Sharing out the kinetic energy in HeH₁₂¹³⁺ as a centred icosahedron

Nucleus 1 (charge 2) is at the origin; nuclei 2–13 (charge 1) are 1.5 from the origin along the cyclic shifts of (0,±2,±(√5+1)). They are held fixed. An electron in ℝ³, at distances r₁, …, r₁₃ from them, has H = −½Δ − 2/r₁ − 1/r₂ − … − 1/r₁₃ in atomic units. How well do fragments of fewer than 13 nuclei bound its ground energy E from below?

Bounds are rounded outwards (lower ones down, upper ones up). Gaps, and the percentages of them closed, come from the printed bounds.

The point group Ih makes the sites within {2–13} equivalent. The distances are
site | to 1 | to 2–13
1 | – | 1.5 (×12)
2 | 1.5 | 1.58 (×5), 2.55 (×5), 3

If H is an average of Hamiltonians with charges on fewer sites, E is at least the average of their ground energies, since H's ground state is a trial state for each of these fragments. If each fragment's weight is shared among its images under Ih, it's enough to match the total charges 2 on {1} and 12 on {2–13}. Single atoms do best with charge 14 each and the weights 1/7 and 6/7, which gives E ≥ −98. For more sites, a search with linear programs picks weights, and charges in steps of 1. Beyond pairs it skips some sets of sites, favouring the most spread out. Pairs are certified in spheroidal coordinates, larger fragments by Birman–Schwinger.

With nearest-neighbour pairs:
−½Δ − 4/r₁ − 12/r₂ (sites 1.5 apart) ≥ −74.67, weight 1/2
−½Δ − 12/r₂ ≥ −72, weight 1/2
The charges add up: (1/2)(4) = 2 on {1}; (1/2)(12) + (1/2)(12) = 12 on {2–13}. So E ≥ −(1/2)(74.67) − (1/2)(72) ≥ −73.34.

With all pairs:
−½Δ − 7/r₁ − 7/r₂ (sites 1.5 apart) ≥ −29.19, weight 2/7
−½Δ − 7/r₂ − 7/r₅ (sites 3 apart) ≥ −26.84, weight 5/7
The charges add up: (2/7)(7) = 2 on {1}; (2/7)(7) + (5/7)(14) = 12 on {2–13}. So E ≥ −(2/7)(29.19) − (5/7)(26.84) ≥ −27.52.

With triples:
−½Δ − 5/r₁ − 5/r₂ − 5/r₅ (sites 1.5, 1.5, 3 apart) ≥ −19.29, weight 2/5
−½Δ − 4/r₂ − 4/r₃ − 4/r₇ (sites 2.55, 2.55, 2.55 apart) ≥ −11.29, weight 1/3
−½Δ − 5/r₂ − 5/r₃ − 5/r₇ ≥ −16.73, weight 4/15
The charges add up: (2/5)(5) = 2 on {1}; (2/5)(10) + (1/3)(12) + (4/15)(15) = 12 on {2–13}. So E ≥ −(2/5)(19.29) − (1/3)(11.29) − (4/15)(16.73) ≥ −15.95.

With quadruples:
−½Δ − 4/r₁ − 4/r₂ − 4/r₃ − 4/r₇ (sites 1.5, 1.5, 1.5, 2.55, 2.55, 2.55 apart) ≥ −16.09, weight 1/2
−½Δ − 3/r₂ − 3/r₃ − 3/r₄ − 3/r₅ (sites 2.55, 1.58, 3, 3, 1.58, 2.55 apart) ≥ −8.95, weight 1/2
The charges add up: (1/2)(4) = 2 on {1}; (1/2)(12) + (1/2)(12) = 12 on {2–13}. So E ≥ −(1/2)(16.09) − (1/2)(8.95) ≥ −12.52.

All 13 nuclei together, with 20 Sturmian shells each, give −9.9656 ≤ E ≤ −9.9581 in 2.6 s. Gaps are measured from −9.9581.
fragments | site sets tried | lower | gap/(−E) | previous gap closed | added time
atoms | 2 | −98 | 884% | – | –
nearest-neighbour pairs | 1 | −73.34 | 636% | 28% | 0.2 s
all pairs | 4 | −27.52 | 176% | 72% | 0.1 s
triples | 7 | −15.95 | 60% | 66% | 5.1 s
quadruples | 7 | −12.52 | 26% | 57% | 21 s

By weight, the chosen pairs are 2.57 apart, against 2.05 over all 78 pairs. Searching again without one pair and its equivalents takes −27.52 to −34.01 for {1,2} and −27.81 for {2,5}. The pair bound lets each fragment choose its own state, with these uncertified moments:
state | ⟨−½Δ⟩ | ⟨1/r⟩ at 1 | ⟨1/r⟩ at 2–13
{1,2}, charges 7, 7 | 24.4 | 3.83 | 3.83
{2,5}, charges 7, 7 | 24.5 | – | 3.67
all 13 | 2.2 | 2.08 | 0.665
On average they pay 24.5 of kinetic energy for 52.0 of attraction, where the real state pays 2.2 for 12.2.

The nuclei repel by at least 48.77, so the −27.52 from all pairs, unlike the atoms' bound, puts this geometry above −2, the energy of He⁺ and 12 distant bare nuclei.